Zero-point energy of ²³Na⁷⁹Br from local energies

The ¹Σ⁺ state of ²³Na⁷⁹Br, not rotating, is modelled in cm⁻¹ on the whole line by

H = −1.364 d²/dx² + V, V = 15820y² − 100y³ + 2100y⁴, y = 1 − e⁻ˣ < 1.

Here x = 1.2(r − 2.519) for a bond length r in Å, and the reduced mass 17.803 u gives the kinetic coefficient K = 1.364. V was fitted to CCSD(T)/def2-TZVPP energies from 2.23 to 2.96 Å (rms error 2 cm⁻¹ about its unrounded minimum) and made to keep a single well outside that range; the rounded numbers define H.

Enclose the lowest eigenvalue E₀, and test the spectroscopic formulas for ²³Na⁷⁹Br against it. All claims are about this model, not about experiment.

Bounds, including any figure marked "at least", are rounded outwards (lower ones down, upper ones up). Slacks and percentages come from the printed numbers.

Expanding, V = 15820(x² − 1.006x³ + 0.7256x⁴ + …). Perturbation theory then gives levels Y₀₀ + ωₑ(v + ½) − ωₑxₑ(v + ½)², with ωₑ = 2√(1.364·15820) = 293.792308, ωₑxₑ = 1.105442 and Dunham's constant Y₀₀ = 0.068964.

A Morse curve D(y − η)² has levels (2v + 1)√(KD)(1 − η) − K(v + ½)². With D = 15838 and η = 1.4×10⁻⁵, V minus that curve is about −3.104×10⁻⁶ + 0.4435y − 18y² − 100y³ + 2100y⁴, which is at least −0.045 (lowest at y = 0.081). So

E₀ ≥ √(1.364·15838)·0.999986 − 1.364/4 − 0.045 ≥ 146.591.

For A = d/dx + W(y), H = K A†A + U with U = V − KW² + K(1 − y)dW/dy, so E₀ ≥ min U. A linear W repeats the Morse comparison. A term wy² in W would cancel the −100y³ at w ≈ −0.340, and keeps U bounded below for |w| < √(2100/1.364) = 39.2. Take

W = −0.50315 + 107.76y − 0.34y²,
U ≈ 146.6393 − 0.001517y − 18.6y² − 0.05044y³ + 2100y⁴.

U has minima 146.5982 at y = −0.067 and 146.5980 at y = 0.067, so E₀ ≥ 146.598. That removes 7.2% of the Morse bound's slack. It is still 0.090 under the best upper bound below, 146.6880304. In an uncertified grid solution the discarded K⟨A†A⟩ accounts for 0.00016 cm⁻¹, and the rest is the mean of U above the bound.

From above, take φ = exp(−107.4x − 107.9e⁻ˣ). Integrating by parts, 215.8⟨yⁿ⁺¹⟩ = (1 − n)⟨yⁿ⟩ + n⟨yⁿ⁻¹⟩, so ⟨y⟩ = 0.004634, ⟨y²⟩ = 0.0046339203, ⟨y³⟩ = 2.147×10⁻⁵ and ⟨y⁴⟩ = 6.42206×10⁻⁵. The kinetic energy is 1.364·107.4/2, and

E₀ ≤ ⟨H⟩ ≈ 73.246800 + 73.308619 − 0.002147 + 0.134863, at most 146.68814.

The local energy Hφ/φ ≈ 146.835 − 60.25y² − 100y³ + 2100y⁴ has variance σ² = 0.082279. Also V ≥ 15900y² − 1.1, which puts E₁ above 437.6. Temple's inequality, E₀ ≥ ⟨H⟩ − σ²/(E₁ − ⟨H⟩), then lowers ⟨H⟩ by 0.082279/(437.6 − 146.68814) ≈ 0.000283, to E₀ ≥ 146.68785.

Now multiply φ by a polynomial F(y). Any positive ψ gives Barta's bound E₀ ≥ min Hψ/ψ, which is the factorization with W = −ψ′/ψ; a linear program chooses F for it. Temple's bound uses the F of lowest energy (Ritz's). Each slack is the distance below 146.6880304, relative to the anharmonic shift |E₀ − ωₑ/2| = 0.208.

degree ≤ | Barta | slack | Temple | slack | Ritz (upper) | time
0 | 146.18 | 244% | 146.68785 | 0.087% | 146.68814 | 100 ms
2 | 146.58 | 52% | 146.68785 | 0.087% | 146.688087 | 400 ms
4 | 146.601 | 42% | 146.6880275 | 0.0014% | 146.6880311 | 500 ms
6 | 146.6851 | 1.4% | 146.6880303 | 4.8×10⁻⁵% | 146.6880304 | 700 ms
8 | 146.68792 | 0.053% | 146.6880303 | 4.8×10⁻⁵% | 146.6880304 | 1.3 s

Barta's certificate for degree ≤ 4 is F = 1 + 0.00348y + 0.07y² + 0.18y³ + 0.05y⁴. Its local energy dips to 146.6015 at y = −0.070 and 146.6032 at y = 0.065, while φ has an rms width of 0.068 in y. Sturm's theorem shows that neither F nor (H − 146.601)(Fφ)/φ has a root with y ≤ 1.

Barta's bound passes Temple's for φ alone at degree 8. For ²³Na⁷⁹Br the best enclosure is 146.6880303 ≤ E₀ ≤ 146.6880304 cm⁻¹. Hence ωₑ/2 = 146.896 is too high by at least 0.20, ωₑ/2 − ωₑxₑ/4 = 146.6198 is too low by at least 0.068 and ωₑ/2 − ωₑxₑ/4 + Y₀₀ = 146.688758 is too high by at least 0.00072.

Gaps and ratios use the printed bounds unless stated. Intermediate decimals and uncertified values are each rounded from full precision, but the tested formulas use the printed constants. The final lower bound is the table's at degree 6, and the worked certificates are lower rungs.